Order of two Bloch levels at Γ in a rectangular lattice with plane group p2gg

A particle in the infinite continuum has H = −∇² + V, with

V = −0.8 C₁ + 0.6 C₂ + 0.6 C₃
C₁ = cos x cos y
C₂ = cos 2y
C₃ = sin x sin 2y

The coordinates are the phases bᵢ·r of the cell's reciprocal basis, so ∇² = ∂x² + 0.75∂y², with energies in units of ħ²b₁²/2m. Reciprocal vectors G = (h, j) have integer entries, and |G|² = h² + 0.75j².

At Bloch vector k = (0, 0), sector A is even under (x, y) → (−x, −y), and odd under (−x + π, y + π). Sector B is even under (x + π, −y + π), and odd under (−x + π, y + π). Bound their lowest levels, E_A and E_B, and Δ = E_B − E_A.

Bounds are rounded outwards (lower ones down, upper ones up). Percentages and bounds on Δ come from the printed numbers.

Term by term V ≥ −(0.8×1 + 0.6×1 + 0.6×1) = −2, and subdividing the cell proves V ≥ v = −0.96.

Sector A has symmetrized waves of kinetic energy 0.75, 1, 1.75, …, of which eight are needed.

function | kinetic energy t | mean square
f₁ = cos y | 0.75 | 1/2
f₂ = cos x | 1 | 1/2
f₃ = sin x sin y | 1.75 | 1/4
f₄ = cos x cos 2y | 4 | 1/4
f₅ = cos 2x cos y | 4.75 | 1/4
f₆ = cos 3y | 6.75 | 1/2
f₇ = sin 2x sin 2y | 7 | 1/4
f₈ = sin x sin 3y | 7.75 | 1/4

C₁f₁ = (1/2) f₂ + (1/2) f₄
C₂f₁ = (1/2) f₁ + (1/2) f₆
C₃f₁ = (1/2) f₃ + (1/2) f₈
Vf₁ = 0.3 f₁ − 0.4 f₂ + 0.3 f₃ − 0.4 f₄ + 0.3 f₆ + 0.3 f₈
C₁f₂ = (1/2) f₁ + (1/2) f₅
C₂f₂ = f₄
C₃f₂ = (1/2) f₇
Vf₂ = −0.4 f₁ + 0.6 f₄ − 0.4 f₅ + 0.3 f₇

So f₁ has energy θ = 0.75 + 0.3 = 1.05, and squared couplings (after normalization) w₂ = 0.4² = 0.16, w₃ = 0.3²/2 = 0.045, w₄ = 0.4²/2 = 0.08, w₆ = 0.3² = 0.09 and w₈ = 0.3²/2 = 0.045. Orthogonal to f₁ and f₂, H ≥ t + v ≥ 1.75 − 0.96 = 0.79. So E = 0.51 is a lower bound if the Schur complement of H − E on f₁ and f₂ is nonnegative. Each other function lowers that by at most the product of its couplings over t + v − E, which leaves 1/2 × [[a, b], [b, c]], with
a = 0.54 − 0.045/0.28 − 0.08/2.53 − 0.09/5.28 − 0.045/6.28 ≥ 0.323
c = 0.49 − 0.18/2.53 − 0.08/3.28 − 0.045/5.53 ≥ 0.386
|b| = |−0.4 + 0.12/2.53| ≤ 0.353
As a > 0 and ac ≥ b², E_A ≥ 0.51. From above, f₁ + u f₂ has energy (1.05 − 0.8 u + u²)/(1 + u²), and u = 1.1 gives E_A ≤ 0.63.

Sector B starts at t = 0.75, 1.75, 4, …, of which nine are needed.

function | t | mean square
g₁ = sin y | 0.75 | 1/2
g₂ = sin x cos y | 1.75 | 1/4
g₃ = sin 2x | 4 | 1/2
g₄ = cos x sin 2y | 4 | 1/4
g₅ = cos 2x sin y | 4.75 | 1/4
g₆ = sin 3y | 6.75 | 1/2
g₇ = sin 2x cos 2y | 7 | 1/4
g₈ = sin x cos 3y | 7.75 | 1/4
g₉ = cos 2x sin 3y | 10.75 | 1/4

C₁g₁ = (1/2) g₄
C₂g₁ = −(1/2) g₁ + (1/2) g₆
C₃g₁ = (1/2) g₂ − (1/2) g₈
Vg₁ = −0.3 g₁ + 0.3 g₂ − 0.4 g₄ + 0.3 g₆ − 0.3 g₈
C₁g₂ = (1/4) g₃ + (1/4) g₇
C₂g₂ = (1/2) g₂ + (1/2) g₈
C₃g₂ = (1/4) g₁ − (1/4) g₅ + (1/4) g₆ − (1/4) g₉
Vg₂ = 0.15 g₁ + 0.3 g₂ − 0.2 g₃ − 0.15 g₅ + 0.15 g₆ − 0.2 g₇ + 0.3 g₈ − 0.15 g₉

Here θ = 0.75 − 0.3 = 0.45, and w₂ = 0.3²/2 = 0.045, w₄ = 0.4²/2 = 0.08, w₆ = 0.3² = 0.09 and w₈ = 0.3²/2 = 0.045. Keeping g₁ and g₂, with E = 0.368 below 4 − 0.96:
a = 0.082 − 0.08/2.672 − 0.09/5.422 − 0.045/6.422 ≥ 0.0284
c = 0.841 − 0.04/2.672 − 0.01125/3.422 − 0.0225/5.422 − 0.02/5.672 − 0.045/6.422 − 0.01125/9.422 ≥ 0.8068
|b| = |0.15 − 0.045/5.422 + 0.045/6.422| ≤ 0.1488
As a > 0 and ac ≥ b², E_B ≥ 0.368. From above, g₁ + u g₂ has energy (0.45 + 0.3 u + 1.025 u²)/(1 + 0.5 u²), and u = −0.18 gives E_B ≤ 0.423.

So far −0.262 ≤ Δ ≤ −0.087, which already puts B lower. Now let P project on a sector's n functions of least kinetic energy, listed above or not. Ritz's upper bound ignores the rest. Schur's lower bound keeps the couplings to them, but lowers V to −0.96 among them. Aronszajn's lowers W = V + 0.96 ≥ 0 to WP(PWP)⁻¹PW, and also bounds the second level, which Temple's inequality needs.

sector | n | Ritz (upper) | Schur | Aronszajn | Temple | (upper − best lower)/splitting | time
A | 1 | 1.05 | −0.12 | 0.01 | no bound | 545% | 3 ms
A | 3 | 0.599 | 0.565 | 0.567 | 0.352 | 17% | 3 ms
A | 7 | 0.5737 | 0.5722 | 0.5722 | 0.5590 | 0.79% | 3 ms
A | 16 | 0.572427 | 0.572411 | 0.572411 | 0.572003 | 0.0084% | 4 ms
A | 36 | 0.57241228 | 0.57241227 | 0.57241226 | 0.57241224 | 5.2×10⁻⁶% | 5 ms
B | 1 | 0.45 | 0.30 | 0.32 | −0.11 | 68% | 2 ms
B | 4 | 0.400 | 0.378 | 0.379 | 0.321 | 11% | 3 ms
B | 9 | 0.38168 | 0.38153 | 0.38153 | 0.38052 | 0.079% | 3 ms
B | 20 | 0.3815465 | 0.3815453 | 0.3815453 | 0.3815320 | 0.00063% | 4 ms

Hence −0.19086698 ≤ Δ ≤ −0.19086577, and B is lower. Among all the levels at this k (uncertified), E_A is band 3 and E_B is band 2.

First-order perturbation theory gives Δ = −0.6. Second order gives 1.05 − 0.16/0.25 − 0.045/1 − 0.08/3.25 − 0.09/6 − 0.045/7 ≈ 0.319 for A, which is provably too low, by about 133% of |Δ|. For B it gives 0.45 − 0.045/1 − 0.08/3.25 − 0.09/6 − 0.045/7 ≈ 0.359, which is provably too low, by about 12% of |Δ|.

Against E_B ≈ 0.3815454 (from a more precise calculation), at n = 9 the Ritz value, 0.3816766, is 0.0001312 too high and the Schur bound, 0.3815350, is 0.0000104 too low. The omitted part of the state has mean kinetic energy 14 and mean potential 0.04 (uncertified), where the bound assumes −0.96. Giving every omitted function the least of their kinetic energies, 10.75, makes the Schur bound 0.3814787, which multiplies its error by 6.4. Using the floor −2 instead makes the Schur bound 0.3815223, which multiplies its error by 2.2.